Building the Kantorovich potential of three electrons on 13 sites of a triangular lattice

A finite lattice model has three electrons, at most one per site. Along two unit vectors at 60°, the sites are A (6,0), B (5,1), C (3,2), D (4,2), E (2,3), F (3,3), G (4,3), H (5,3), J (2,4), K (3,4), L (4,4), M (0,5), P (1,5):

         A
        B
     C D
    E F G H
     J K L
  M P

The Coulomb pair energy 36/r is rounded to w = 36, 21, 18, 14, 12, 10, 10, 9, 8, 8, 7, 6 at squared distances r² = 1, 3, 4, 7, 9, 12, 13, 16, 19, 21, 25, 31. The mean occupations are ρ = A 0.4, B 0.2, C 0.2, D 0.1, E 0.3, F 0.3, G 0.2, H 0.1, J 0.3, K 0.4, L 0.3, M 0.1, P 0.1. A plan is a mixture of configurations (lists of occupied sites) with these means, and V is the least mean repulsion of any plan. No quantum state with these occupations has less.

The pair energies are
   B  C  D  E  F  G  H  J  K  L  M  P
A 36 14 18 10 12 14 14  9 10 10  6  7
B    21 36 14 18 21 18 12 14 14  8  9
C       36 36 36 21 14 21 18 14 12 14
D          21 36 36 21 18 21 18 10 12
E             36 18 12 36 21 14 18 21
F                36 18 36 36 21 14 18
G                   36 21 36 36 10 14
H                      14 21 36  8 10
J                         36 18 21 36
K                            36 14 21
L                               10 14
M                                  36

Given any potential u on the sites, call a configuration's repulsion minus its sum of u its net energy. If c is the lowest of the 286 net energies, averaging gives V ≥ c + Σ u_i ρ_i. Start from the potential of ρ less the one unit of charge nearest the site (its own first), rounded: u = A 20, B 29, C 34, D 37, E 34, F 49, G 43, H 29, J 40, K 42, L 30, M 20, P 26. The lowest are AGJ, BFP, with c = 44 − 20 − 43 − 40 = −59, so V ≥ −59 + 103.1 = 44.1.

If every lowest configuration has at most k electrons in a set S, but ρ(S) > k, raising u on S by δ gains δ(ρ(S) − k), until a fuller configuration ties. Each step scans many sets for an S with a large gain. It lists the configurations that are lowest, then one that ties with them soonest and its present net energy.
1. S = CDEL has ρ = 0.9 but gets none from AGJ, BFP. AFL has 1 there, at 43 − 20 − 49 − 30 = −56, so δ = 3. Now u = (20, 29, 37, 40, 37, 49, 43, 29, 40, 42, 33, 20, 26), c = −59, V ≥ 46.8.
2. S = C has ρ = 0.2 but gets none from AFL, AGJ, BEK, BFP, DJL. ACK has 1 there, at 42 − 20 − 37 − 42 = −57, so δ = 2. Now u = (20, 29, 39, 40, 37, 49, 43, 29, 40, 42, 33, 20, 26), c = −59, V ≥ 47.2.
3. S = FJKM has ρ = 1.1 but gets at most 1 from ACK, AFL, AGJ, BEK, BFP, CGJ, CGM, CGP, CHJ, CJL, DJL. BFM has 2 there, at 40 − 29 − 49 − 20 = −58, so δ = 1. Now u = (20, 29, 39, 40, 37, 50, 43, 29, 41, 43, 33, 21, 26), c = −60, V ≥ 47.3.
4. S = GHKLP has ρ = 1.1 but gets at most 1 from ACK, AFL, AGJ, BEK, BFM, BFP, CGJ, CGM, CHJ, CJL, DJL, FHM. CGP has 2 there, at 49 − 39 − 43 − 26 = −59, so δ = 1. Now u = (20, 29, 39, 40, 37, 50, 44, 30, 41, 44, 34, 21, 27), c = −61, V ≥ 47.4.

No set is short now, yet the lowest configurations still can't be mixed into ρ. Maximizing over all potentials at once, a linear program, gives u = (19, 27, 38, 39, 37, 51, 46, 30, 42, 48, 36, 21, 28), c = −63 and V ≥ 47.6. Its lowest configurations do yield a plan, which attains that bound:
probability | configuration | repulsion | sum of u
0.2 | AFL | 12 + 10 + 21 = 43 | 106
0.2 | BEK | 14 + 14 + 21 = 49 | 112
0.1 | AEK | 10 + 10 + 21 = 41 | 104
0.1 | AGJ | 14 + 9 + 21 = 44 | 107
0.1 | CGJ | 21 + 21 + 21 = 63 | 126
0.1 | CJL | 21 + 14 + 18 = 53 | 116
0.1 | DKM | 21 + 10 + 14 = 45 | 108
0.1 | FHP | 18 + 18 + 10 = 46 | 109
Hence V = 0.2·43 + 0.2·49 + 0.1·41 + 0.1·44 + 0.1·63 + 0.1·53 + 0.1·45 + 0.1·46 = 47.6, which is 38.99 below the mean field, Σ_{i<j} w_ij ρ_i ρ_j = 86.59. Relative to that 38.99, the gap was 9.0% initially, 2.1% after step 1, 1.0% after step 2, 0.77% after step 3 and 0.51% after step 4.

Since c doesn't depend on ρ, the same u is a tangent bound for every other density:
charge moved | tangent bound | exact | an optimal plan
0.1 from G to C | 47.6 − 0.1·8 = 46.8 | 47.1 | 0.2 AEK + 0.1 ACK + 0.1 AFL + 0.1 BEK + 0.1 BFP + 0.1 CGJ + 0.1 CJL + 0.1 DJL + 0.1 FHM
0.1 from J to G | 47.6 + 0.1·4 = 48 | 48.2 | 0.3 AFL + 0.2 BEK + 0.1 AGJ + 0.1 CGJ + 0.1 CGP + 0.1 DKM + 0.1 EHK
0.3 from A to E | 47.6 + 0.3·18 = 53 | 55.5 | 0.2 BEK + 0.1 AEK + 0.1 CGJ + 0.1 CJL + 0.1 DEK + 0.1 EFL + 0.1 EGP + 0.1 FHJ + 0.1 FLM
0.3 from L to P | 47.6 − 0.3·8 = 45.2 | 46.8 | 0.3 AEK + 0.2 BFP + 0.1 AFP + 0.1 CGJ + 0.1 CHJ + 0.1 DKP + 0.1 GJM